Cutting a wheel with 6 spokes into fragments: lower bounds in the Hubbard model

The seven sites have one orbital each, and the 12 bonds are 1–2–…–7, 1–6, 1–7, 2–7, 3–7, 4–7 and 5–7. The Hamiltonian is H = −t Σ hᵢⱼ + U Σ nᵢ↑nᵢ↓, where hᵢⱼ = Σσ (c†ᵢσ cⱼσ + h.c.) hops along a bond. Here t = 1 and U = 4, so energies are in units of t.

We bound E₀, the lowest energy of this finite lattice model with four electrons, using interacting pieces of at most four sites.

Bounds are rounded outwards (lower ones down, upper ones up), unless marked “about”. Gaps and percentages come from the printed numbers.

From above, the best determinant found, with Sᶻ = 1, gives −7.725 and a Lanczos vector of spin 1 over 441 determinants gives E₀ ≤ −8.114, with a hopping energy of −8.93. For a lower bound, put xᵢ = nᵢ − 1 and qᵢ = xᵢ²/2. Since Σxᵢ = −3, the on-site terms equal 4Σqᵢ − 6, and any multiple μ(Σxᵢ + 3) can be subtracted. If H is cut into pieces, E₀ is at least the sum of their lowest eigenvalues, each taken over all electron numbers N and spins S (Anderson's bound).

Start with the bonds. Each term is shared equally among those of the 12 pieces that contain it. Here μ = −4.2, which leaves a constant of 6.6. Like pieces share a row.

piece | how many | N, S | energy ≥
−h₁₂ + (4/3)(q₁ + q₂) + 1.4(x₁ + x₂) | 6 | 1, 1/2 | −1.734
−h₁₇ + (4/3)q₁ + (2/3)q₇ + 1.4x₁ + 0.7x₇ | 6 | 2, 0 | −1.635

So E₀ ≥ 6.6 − 6×1.734 − 6×1.635 = −13.614. The pieces' ground states disagree: ⟨q₁⟩ is 0.208 in {1, 7} but 0.250 in {1, 6} (the symmetry-averaged trial state has 0.241). Moving a little of a term to the piece where it contributes the higher energy raises the sum.

The next table tunes the shares, then adds a free-electron piece that spans the whole graph (its minimum is −Σ|one-electron levels|), and then lets overlapping pieces trade terms Sᵢ·Sⱼ, xᵢxⱼ and longer hops that cancel in the sum. Each entry has its own tuned μ.

pieces | how many | sites in each | equal | tuned | free piece | trades | gap/hopping energy | seconds
bonds | 12 | 2 | −13.375 | −13.094 | −9.293 | −9.293 | 13% | 0.2
connected triples | 21 | 3 | −13.234 | −12.529 | −9.253 | −8.818 | 7.9% | 0.8
triangles | 6 | 3 | −12.532 | −12.532 | −9.260 | −9.260 | 13% | 0.1
connected sets of four | 26 | 4 | −11.622 | −10.367 | −9.120 | −8.555 | 4.9% | 2.2
fused triangles (joined in pairs where they share a bond) | 6 | 4 | −10.623 | −10.367 | −9.120 | −8.720 | 6.8% | 0.4

For the connected sets of four, the three steps remove 36%, 36% and 16% of the equal shares' gap. Without the free piece, the tuned bonds, connected triples, triangles, connected sets of four and fused triangles do worse than simply dropping U, which gives about −9.29.

Here is a whole certificate on the fused triangles, with the shares from the column “trades” rounded. Here μ = −2.5, which leaves a constant of 1.5. Copies are images under the symmetries of H. A piece's slack is its mean in the symmetry-averaged trial state less its bound.

piece | copies | N, S | energy ≥ | slack
−0.33(h₁₂ + h₁₇ + h₂₃ + h₃₇) + 0.34h₁₃ + 0.11h₂₇ + 1.13(q₁ + q₃) + 1.74q₂ + (2/3)q₇ + 0.75(x₁ + x₃) + x₂ + 0.5x₇ − 0.12(x₁x₇ + x₃x₇) + 0.24x₂x₇ + 0.1(S₁·S₇ + S₃·S₇) − 0.2S₂·S₇ | 6 | 2, 0 | −1.088 | 0.078
−0.34(h₁₂ + h₁₃ + h₁₅ + h₁₆ + h₂₃ + h₂₄ + h₂₆ + h₃₄ + h₃₅ + h₄₅ + h₄₆ + h₅₆) − 0.45(h₁₇ + h₂₇ + h₃₇ + h₄₇ + h₅₇ + h₆₇) − 0.5x₇ | 1 | free | −3.727 | 0.173

So E₀ ≥ 1.5 − 6×1.088 − 3.727 = −8.755. The slacks of all copies add up to 0.641, which is this certificate's gap, and 73% of that lies in the piece on {1, 2, 3, 7} and its images. The best entry in the table of all the cuts gives −8.555 ≤ E₀ ≤ −8.114.